Certified bond orders and charges of a C₁₁H₁₁ anion with one square in the Hubbard model

The neutral parent is C₁₁H₁₁, with the SMILES [CH2]C(=C)C=C1C=CC1=C([CH2])[CH2]. Its 11 carbons, numbered in that order, have one π orbital each, and the 11 bonds are 1–2–3, 4–5–…–10, 2–4, 5–8 and 9–11. The Hamiltonian is H = −t Σ hᵢⱼ + U Σ nᵢ↑nᵢ↓, where hᵢⱼ = Σσ (c†ᵢσ cⱼσ + h.c.) hops along a bond. Here t = 1 and U = 2, so energies are in units of t.

Consider the lowest state of this finite lattice model with 12 π electrons and total spin S = Sᶻ = 0, or the equal mixture if there are several. We bound its expectation values of 12 local operators X, such as h₄₅, n₈, n₁↑n₁↓ and S₄·S₅. A bond's order is ⟨hᵢⱼ⟩/2.

Bounds are rounded outwards (lower ones down, upper ones up, after a tiny safety margin that can shift even round values). Ratios and percentages come from the printed numbers.

The Hückel levels are ±2.360, ±1.773, ±1.414, ±0.534 and 0 (three times), so 12 free electrons leave an open shell, with four in the three orbitals at 0. A Lanczos vector of spin 0 over 213,444 determinants shows that the lowest singlet has ⟨H⟩ ≤ −6.8035, against −6.2589 for the best determinant found, a correlation energy of 0.5446. So that singlet's ⟨X⟩ lies between the least and greatest values over all moments that obey its ceiling on ⟨H⟩, make ⟨A†B⟩ a positive semidefinite matrix, and have ⟨A†Z⟩ = 0 for Z = Σnᵢ − 12 and the total Sᶻ and S⁺. They are also invariant under spin rotations and the four permutations of the atoms that preserve H. A and B run over 1, cᵢσ, nᵢ, nᵢ↑nᵢ↓, cᵢ↑cᵢ↓ and the spins Sᵢ and the families below, together with adjoints, spin-rotated images and i ↔ j.

level | added | moments | ⟨H⟩ ≥ | room under the ceiling | room/correlation energy | seconds for all X
1 | nᵢ↓cᵢ↑ on the 11 atoms | 394 | −7.7187 | 0.9152 | 168% | 3.7
2 | Sᶻᵢcⱼ↑ + S⁻ᵢcⱼ↓ on the 11 bonds | 793 | −7.2326 | 0.4291 | 79% | 12
3 | Sᶻᵢcₖ↑ + S⁻ᵢcₖ↓ on the 13 pairs i, k two bonds apart | 1502 | −7.0328 | 0.2293 | 42% | 46
4 | stationarity conditions, ⟨[H, A†B]⟩ = 0, true of any eigenstate, for A and B of the form cᵢ↑ or nᵢ↓cᵢ↑ | 1607 | −7.0291 | 0.2256 | 41% | 66

Each end of each interval on ⟨X⟩ has its own verified certificate.

X | level 1 | level 2 | level 3 | level 4 | symmetry-averaged trial state
h₁₂ | [0.37, 1.42] | [0.64, 1.40] | [0.780, 1.363] | [0.875, 1.326] | 1.185
h₂₄ | [−0.38, 1.79] | [0.04, 1.59] | [0.280, 1.430] | [0.475, 1.221] | 0.800
h₄₅ | [−0.15, 1.97] | [0.49, 1.87] | [0.780, 1.778] | [0.887, 1.657] | 1.443
h₅₆ | [−0.61, 1.87] | [−0.24, 1.66] | [0.002, 1.482] | [0.220, 1.351] | 0.715
h₅₈ | [−0.64, 1.79] | [−0.29, 1.56] | [−0.048, 1.390] | [0.157, 1.245] | 0.707
h₄₅ − h₅₈ | [−1.46, 2.16] | [−0.76, 1.82] | [−0.403, 1.562] | [−0.161, 1.278] | 0.736
n₂ | [0.47, 1.67] | [0.65, 1.51] | [0.758, 1.389] | [0.943, 1.237] | 1.002
n₈ | [0.45, 1.82] | [0.66, 1.68] | [0.771, 1.566] | [0.905, 1.430] | 1.341
n₁↑n₁↓ | [−0.01, 0.68] | [0.00, 0.54] | [0.029, 0.463] | [0.058, 0.436] | 0.106
n₈↑n₈↓ | [−0.01, 0.83] | [0.01, 0.70] | [0.043, 0.596] | [0.091, 0.512] | 0.413
S₄·S₅ | [−0.72, 0.72] | [−0.60, 0.07] | [−0.526, −0.019] | [−0.493, −0.041] | −0.334
S₅·S₈ | [−0.71, 0.71] | [−0.49, 0.15] | [−0.383, 0.110] | [−0.369, 0.102] | −0.063

No level proves that bond 4–5 has a higher order than 5–8 or that atom 8 has a negative π charge, as in the trial state. Subtracting level 4's intervals of h₄₅ and h₅₈ would give [−0.358, 1.500], 1.29 times as wide as bounding the difference itself. Stationarity narrows the intervals by 4% for S₅·S₈ up to 53% for n₂.

A worse trial state raises the ceiling. At level 3 the interval for h₅₈ then grows like this:

ceiling raised by | room | interval | width/√room
0 | 0.2293 | [−0.048, 1.390] | 3.0
0.2 | 0.4293 | [−0.301, 1.574] | 2.9
0.7 | 0.9293 | [−0.716, 1.826] | 2.6
3 | 3.2293 | [−1.660, 2.001] | 2.0

From the first row to the third, the width goes as the room to the power 0.41.